A lower bound worked in full for NHS₂, (4e, 3o)

The model geometry is planar C2v, with these bond lengths in Å: each N–S 1.63; N–H 1.03. Angle: S1–N–S2 132°. H is the Coulomb Hamiltonian of 4 electrons in the 3 natural orbitals of a ¹A₁ CASSCF/cc-pVDZ solution, with 18 inner orbitals (9 a₁, 1 a₂, 1 b₁, 7 b₂) kept full.

Orbitals (C2v labels; main atomic weights):
1 (b₁): π(N–S); N 2p 71%, S 3p 28%
2 (a₂): nonbonding π; S 3p 100%
3 (b₁): π*(N–S); S 3p 71%, N 2p 27%

With E_pq = Σ_σ a†_pσ a_qσ, and leaving out the constant energy of the nuclei and inner orbitals, H = Σ h_pq E_pq + ½ Σ (pq|rs)(E_pq E_rs − δ_qr E_ps). The integrals below, rounded to whole millihartrees (mEh), define this finite model, whose lower bounds say nothing about the continuum. Those not related to them by permutation symmetry are zero.
h₁₁ = −1613, h₂₂ = −1191, h₃₃ = −1159, h₁₃ = 122
(11|11) = 492, (22|22) = 323, (33|33) = 335, (11|22) = 297, (11|33) = 354, (22|33) = 316
(12|12) = 48, (13|13) = 80, (23|23) = 119
(11|13) = −112, (12|23) = 70, (13|22) = 19, (13|33) = −22

Enclose its lowest singlet energy E by a trial state and a certificate short enough to check.

Energy bounds are rounded outwards (lower ones down, upper ones up), and floors on eigenvalues are rounded down. Gaps come from the printed energies.

The determinant Φ with occupations |220⟩ has E₀ = 2h₁₁ + 2h₂₂ + (11|11) + (22|22) + 4(11|22) − 2(12|12) = −3701. These orthogonal functions have its spin:
E₃₂²Φ/2, with coupling to Φ (23|23) = 119, lies −2h₂₂ + 2h₃₃ − (22|22) + (33|33) − 4(11|22) + 4(11|33) + 2(12|12) − 2(13|13) = 240 above it
E₃₁²Φ/2, with coupling to Φ (13|13) = 80, lies −2h₁₁ + 2h₃₃ − (11|11) + (33|33) − 4(11|22) + 4(22|33) + 2(12|12) − 2(23|23) = 685 above it
On Φ and these, H − E₀ has the lower triangle [0; 119, 240; 80, 48, 685]. The coefficients 1, −0.39, −0.08 give E ≤ −3701 − 61.7368/1.1585 ≤ −3754.29. Full CI, which is numerically exact, gives E ≤ −3754.297, so the correlation energy E₀ − E is 53.297 mEh.

On 4 electrons, H is a sum over pairs of K = (h + h′)/3 + v, where h and h′ act on the pair's two electrons and v is their repulsion. A singlet has on average 3 singlet and 3 triplet pairs. Each costs at least K's lowest eigenvalue for its spin (the D condition). The normalized pair 11 has 2×(−1613)/3 + 492 = −583.3, and 12 has (−1613 − 1191)/3 + 297 ± 48. Here are K's blocks, as rounded lower triangles, each with a floor on its eigenvalues that was proved by exact elimination.
Singlet 11, 13, 22, 33: [−583.3; −100.9, −490.0; 48.0, 99.0, −471.0; 80.0, 26.4, 119.0, −437.7] ≥ −693.6
Singlet 12, 23: [−589.7; 129.7, −348.3] ≥ −646.2
Triplet 12, 23: [−685.7; 10.3, −586.3] ≥ −686.8
Triplet 13: −650.0
So E ≥ −3×693.6 − 3×686.8 = −4141.2, a gap of 726% of the correlation energy.

Holes give the Q condition. The full shell has the Fock elements F₁₁ = −1613 + 492 + 2×297 − 48 + 2×354 − 80 = 53, F₂₂ = −1191 + 323 + 2×297 − 48 + 2×316 − 119 = 191, F₃₃ = −1159 + 335 + 2×354 − 80 + 2×316 − 119 = 317 and F₁₃ = −44, and the energy tr(h + F) = −3402. Its 2 holes have −F for h and the same repulsion, and form one singlet pair.
Singlet 11, 13, 22, 33: [386.00; −96.17, 64.00; 48.00, 98.99, −59.00; 80.00, 31.11, 119.00, −299.00] ≥ −352.30
Singlet 12, 23: [101.00; 133.00, −73.00] ≥ −144.93
So E ≥ −3402 − 352.30 = −3754.30, which is exact but for rounding, since any state of one pair is allowed.